A contact force in a linear-plus-cubic potential

(a) A particle on the line has H = −d²/dx² − 4δ(x) + V with V = |x|³/4 − 4|x| (ħ²/2m = 1). Enclose its lowest energy E₀.
(b) As in (a), with V = |x|³ − 4|x|.
(c) As in (a), with V = 4|x|³ − 4|x|.

Bounds are rounded outwards (lower ones down, upper ones up). Gaps and percentages come from the rounded numbers as printed.

(a) The ground state is even, so work on x > 0. The energy is ∫(ψ′² + Vψ²) − 2ψ(0)². Completing the square with any W gives ∫((ψ′ + Wψ)² + Uψ²), with U = V + W′ − W², plus a boundary term. The boundary term is (W(0) − 2)ψ(0)², so W(0) = 2 gives E₀ ≥ inf U.

For W = 2, U = x³/4 − 4x − 4, and
  U + 41/4 = x³/4 − 4x + 25/4 = (1/4)x(x − 2)² + (x − 5/2)² ≥ 0
so E₀ ≥ −41/4 = −10.25.

With W = 2 + ax, inf U is largest near a = −0.806. For W = 2 − 2x/3, U = x³/4 − 4x − 2/3 − (4x²/9 − 8x/3 + 4), and
  U + 57/8 = x³/4 − 4x²/9 − 4x/3 + 59/24 = (x − 2)²(x/4 + 1/3) + (2/9)(x − 9/4)² ≥ 0
so E₀ ≥ −57/8 > −7.13.

With W = 2 + ax/(x + 2), inf U is largest near a = −3.59. For W = 2 − 4x/(x + 2), U = x³/4 − 4x − 8/(x + 2)² − 4(x − 2)²/(x + 2)², and
  (x + 2)²(U + 27/4) = x⁵/4 + x⁴ − 3x³ − 53x²/4 + 27x + 3 = x(x − 7/3)²(x²/4 + 13x/6 + 23/4) + (193/108)(x − 465/386)² + 3767/9264 ≥ 0
so E₀ ≥ −27/4 = −6.75.

Upper bound. In this form of the energy a trial state needs no condition at 0. Take ψ = φ = e^(−2x), so that ψ′/φ = −2. Averaging over the normalized φ², ⟨xⁿ⁺¹⟩/⟨xⁿ⟩ = (n + 1)/4, so ⟨x⟩ = 1/4 and ⟨x³⟩ = 3/32. Then
  kinetic = 4
  potential = ⟨x³/4 − 4x⟩ = 3/128 − 1 = −125/128
Also ψ(0)²/∫φ² = 4, so E₀ ≤ (4 − 125/128 − 8) = −637/128 < −4.97.

So −6.75 ≤ E₀ ≤ −4.97, a gap of 37% of the height above the sum of min V and the bare contact level (4.87). Numerically (uncertified) E₀ ≈ −5.289. On the same scale the lower bounds −10.25, −7.13 and −6.75 miss it by 102%, 38% and 30%, and the upper by 6.6%.

(b) The boundary term is (W(0) − 2)ψ(0)², so W(0) = 2 gives E₀ ≥ inf U.

For W = 2, U = x³ − 4x − 4, and
  U + 57/8 = x³ − 4x + 25/8 = x(x − 1)² + 2(x − 5/4)² ≥ 0
so E₀ ≥ −57/8 = −7.125.

With W = 2 + ax, inf U is largest near a = −1.09. For W = 2 − 11x/10, U = x³ − 4x − 11/10 − (121x²/100 − 22x/5 + 4), and
  U + 51/10 = x³ − 121x²/100 + 2x/5 = x(x − 5/8)² + x²/25 + 3x/320 ≥ 0
so E₀ ≥ −51/10 = −5.1.

Upper bound. Take ψ = φ = e^(−7x/4), so that ψ′/φ = −7/4. Averaging over the normalized φ², ⟨xⁿ⁺¹⟩/⟨xⁿ⟩ = 2(n + 1)/7, so ⟨x⟩ = 2/7 and ⟨x³⟩ = 48/343. Then
  kinetic = 49/16
  potential = ⟨x³ − 4x⟩ = 48/343 − 8/7 = −344/343
Also ψ(0)²/∫φ² = 7/2, so E₀ ≤ (49/16 − 344/343 − 7) = −27113/5488 < −4.940.

So −5.100 ≤ E₀ ≤ −4.940, a gap of 7.6% of the height above the sum of min V and the bare contact level (2.11). Numerically (uncertified) E₀ ≈ −4.9690. On the same scale the lower bounds −7.125 and −5.100 miss it by 102% and 6.2%, and the upper by 1.4%.

(c) The boundary term is (W(0) − 2)ψ(0)², so W(0) = 2 gives E₀ ≥ inf U.

For W = 2, U = 4x³ − 4x − 4, and
  U + 89/16 = 4x³ − 4x + 25/16 = 4x(x − 1/2)² + 4(x − 5/8)² ≥ 0
so E₀ ≥ −89/16 > −5.563.

With W = 2 + ax, inf U is largest near a = −0.863. For W = 2 − x, U = 4x³ − 4x − 1 − (x² − 4x + 4), and
  U + 541/108 = 4x³ − x² + 1/108 = (x − 1/6)²(4x + 1/3) ≥ 0
so E₀ ≥ −541/108 > −5.010.

With W = 2 + ax/(x + 2), inf U is largest near a = −1.78. For W = 2 − 5x/(3(x + 2)), U = 4x³ − 4x − 10/(3(x + 2)²) − (x + 12)²/(9(x + 2)²), and
  (x + 2)²(U + 103/21) = 4x⁵ + 16x⁴ + 12x³ − 706x²/63 + 20x/21 + 2/7 = (x − 1/3)²(4x³ + 56x²/3 + 24x + 18/7) + 4x²/27 ≥ 0
so E₀ ≥ −103/21 > −4.905.

Upper bound. Take ψ = (1 + x/2)φ with φ = e^(−5x/2), so that ψ′/φ = −5x/4 − 2. Averaging over the normalized φ², ⟨xⁿ⁺¹⟩/⟨xⁿ⟩ = (n + 1)/5, so ⟨x⟩ = 1/5, ⟨x²⟩ = 2/25, ⟨x³⟩ = 6/125, ⟨x⁴⟩ = 24/625 and ⟨x⁵⟩ = 24/625. Then
  norm = ⟨x²/4 + x + 1⟩ = 1/50 + 1/5 + 1 = 61/50
  kinetic = ⟨25x²/16 + 5x + 4⟩ = 1/8 + 1 + 4 = 41/8
  potential = ⟨x⁵ + 4x⁴ + 3x³ − 4x² − 4x⟩ = 24/625 + 96/625 + 18/125 − 8/25 − 4/5 = −98/125
Also ψ(0)²/∫φ² = 5, so E₀ ≤ (41/8 − 98/125 − 10)/(61/50) = −5659/1220 < −4.638.

So −4.905 ≤ E₀ ≤ −4.638, a gap of 31% of the height above the sum of min V and the bare contact level (0.865). Numerically (uncertified) E₀ ≈ −4.6747. On the same scale the lower bounds −5.563, −5.010 and −4.905 miss it by 103%, 39% and 27%, and the upper by 4.2%.